Free energy of the spin-½ Heisenberg antiferromagnet on the deltoidal trihexagonal lattice at T = 4

The infinite deltoidal trihexagonal lattice has sites A to F in each cell (x,y). The bonds are A–B, A–C, A–F(0,−1), B–D(−1,0), B–E, B–E(0,−1), C–D, C–E, C–E(1,−1), D–F, E–F, E–F(−1,0) and their translates, where a bare letter means cell 0. Each site has Pauli matrices σ = (X, Y, Z), and H is the sum of σᵢ·σⱼ over bonds. Bound f = −T ln tr e^(−H/T) per site.

Bounds are rounded outwards (lower ones down, upper ones up). Gaps and their scale Δ come from the printed numbers, and Δ is rounded up.

Cover the lattice with copies of a tile of N sites. The product of their Gibbs states gives Nf ≤ −T ln tr e^(−H_tile/T) + ⟨cut bonds⟩ (Gibbs–Bogoliubov). For a lower bound, put bonds related by H's symmetries in one class, and divide each coupling in the tile by the share of its class that the tiles keep. H is then the mean of that tiling's symmetric images, and as f is concave in H, Nf is at least the scaled tile's free energy.

The tile 1 = A, 2 = B, 3 = C, 4 = D, 5 = E, 6 = F has these levels.
total spin 0: the characteristic polynomial has the factor E³ + 15E² + 27E − 51, and the levels are −12.518, −5, −3.611, −1, 1.128
total spin 1: the characteristic polynomial has the factor E⁴ + 10E³ − 8E² − 138E + 7, and the levels are −9.241, −2 − √17, −5, −4.296, −3, 0.051, 1, −2 + √17, 3.486
total spin 2: −3, 1 (×2), 3, 5
total spin 3: 7
With them unrounded, the trace is e^(3.13) + 3e^(2.31) + 3e^(1.53) + 4e^(5/4) + 3e^(1.07) + … ≈ 132.25, and the cut bonds average zero, so f ≤ −3.2564. Scaling 1–2, 1–3, 3–4, 4–6 by 3/2 and 2–5, 3–5, 5–6 by 2 makes the trace e^(5.30) + 3e^(4.01) + 3e^(2.81) + 3e^(2.13) + e^(2.04) + … ≈ 520.2, so f ≥ −4.1695.

These are the bounds from the most compact tiles found, with times that leave out that search.
N | bonds kept | f ≥ | f ≤ | time
6 | 7 of 12 | −4.1695 | −3.2564 | 0.03 s
12 | 16 of 24 | −3.9765 | −3.3180 | 3 s

Now order the sites by y, then x, then letter. Give each a shield, a few earlier sites, and let h be its bonds to earlier sites. By strong subadditivity, f is at least the mean over sites of ⟨h⟩ − T[S(site and shield) − S(shield)]. Each term alone is at least −T ln λmax(R), where R is e^(−h/T) traced over the site.
A has the earlier neighbour F(0,−1), and R = 2.227. Its shield then grows by E(1,−1), D(−1,0), E(0,−1), F(−1,0).
B has the earlier neighbours A, D(−1,0), E(0,−1), and R has eigenvalues 2.227 (×4), 3.208 (×4). Its shield then grows by F(−1,0), E(1,−1).
C has the earlier neighbours A, E(1,−1), and R has eigenvalues 2.000, 2.621 (×3). Its shield then grows by F(−1,0), B, F(1,−1).
D has the earlier neighbour C, and R = 2.227. Its shield then grows by E(1,−1), F(−1,0), B, F(1,−1).
E has the earlier neighbours C, B, F(−1,0), and R has eigenvalues 2.227 (×4), 3.208 (×4). Its shield then grows by D, E(−1,0).
F has the earlier neighbours E, D, and R has eigenvalues 2.000, 2.621 (×3). Its shield then grows by E(2,−1), E(1,−1), F(1,−1).
So −(2/3) ln(2.227 × 3.208 × 2.621 × 2.227 × 3.208 × 2.621) gives f ≥ −3.91. The Markov entropy decomposition instead minimizes that mean over density matrices that agree wherever their images under H's symmetries overlap, with shields grown to k sites. Its gap to the best tiling's f ≤ −3.3180 is given relative to Δ = 0.852, the most that the best lower bound lets f lie below −T ln 2.
k | unknown averages | f ≥ | gap/Δ | time
1 | 12 | −3.8969 | 68% | 0.5 s
2 | 12 | −3.7763 | 54% | 0.4 s
3 | 33 | −3.7042 | 45% | 0.6 s
4 | 114 | −3.6343 | 37% | 1 s
5 | 464 | −3.6239 | 36% | 5 s

These are some uncertified averages in the density matrices that attain those bounds.
average | k = 1 | k = 2 | k = 5
⟨XX⟩ on A, B | −0.362 | −0.328 | −0.295
⟨XX⟩ on B, E | −0.373 | −0.356 | −0.289
⟨ZZ⟩ on A, E(1,−1) | 0.333 | 0.174 | 0.115
⟨ZZ⟩ on A, D(−1,0) | 0.333 | 0.333 | 0.079
⟨ZZ⟩ on C, B | 0.333 | 0.333 | 0.117
⟨ZZ⟩ on C, F(−1,0) | 0.333 | 0.333 | 0.081

With translations as the only lattice symmetry, k = 4 gives −3.6470. For comparison, the high-temperature series −T ln 2 − 3T⁻¹ − 2T⁻² + 4T⁻³ is no bound. It is set beside the bounds on f here.
T | k = 4 ≥ | tiles ≤ | series
16 | −11.286 | −11.220 | −11.285
8 | −5.952 | −5.812 | −5.944
4 | −3.635 | −3.318 | −3.585
2 | −3.058 | −2.402 | −2.886
1 | −3.094 | −2.204 | −1.693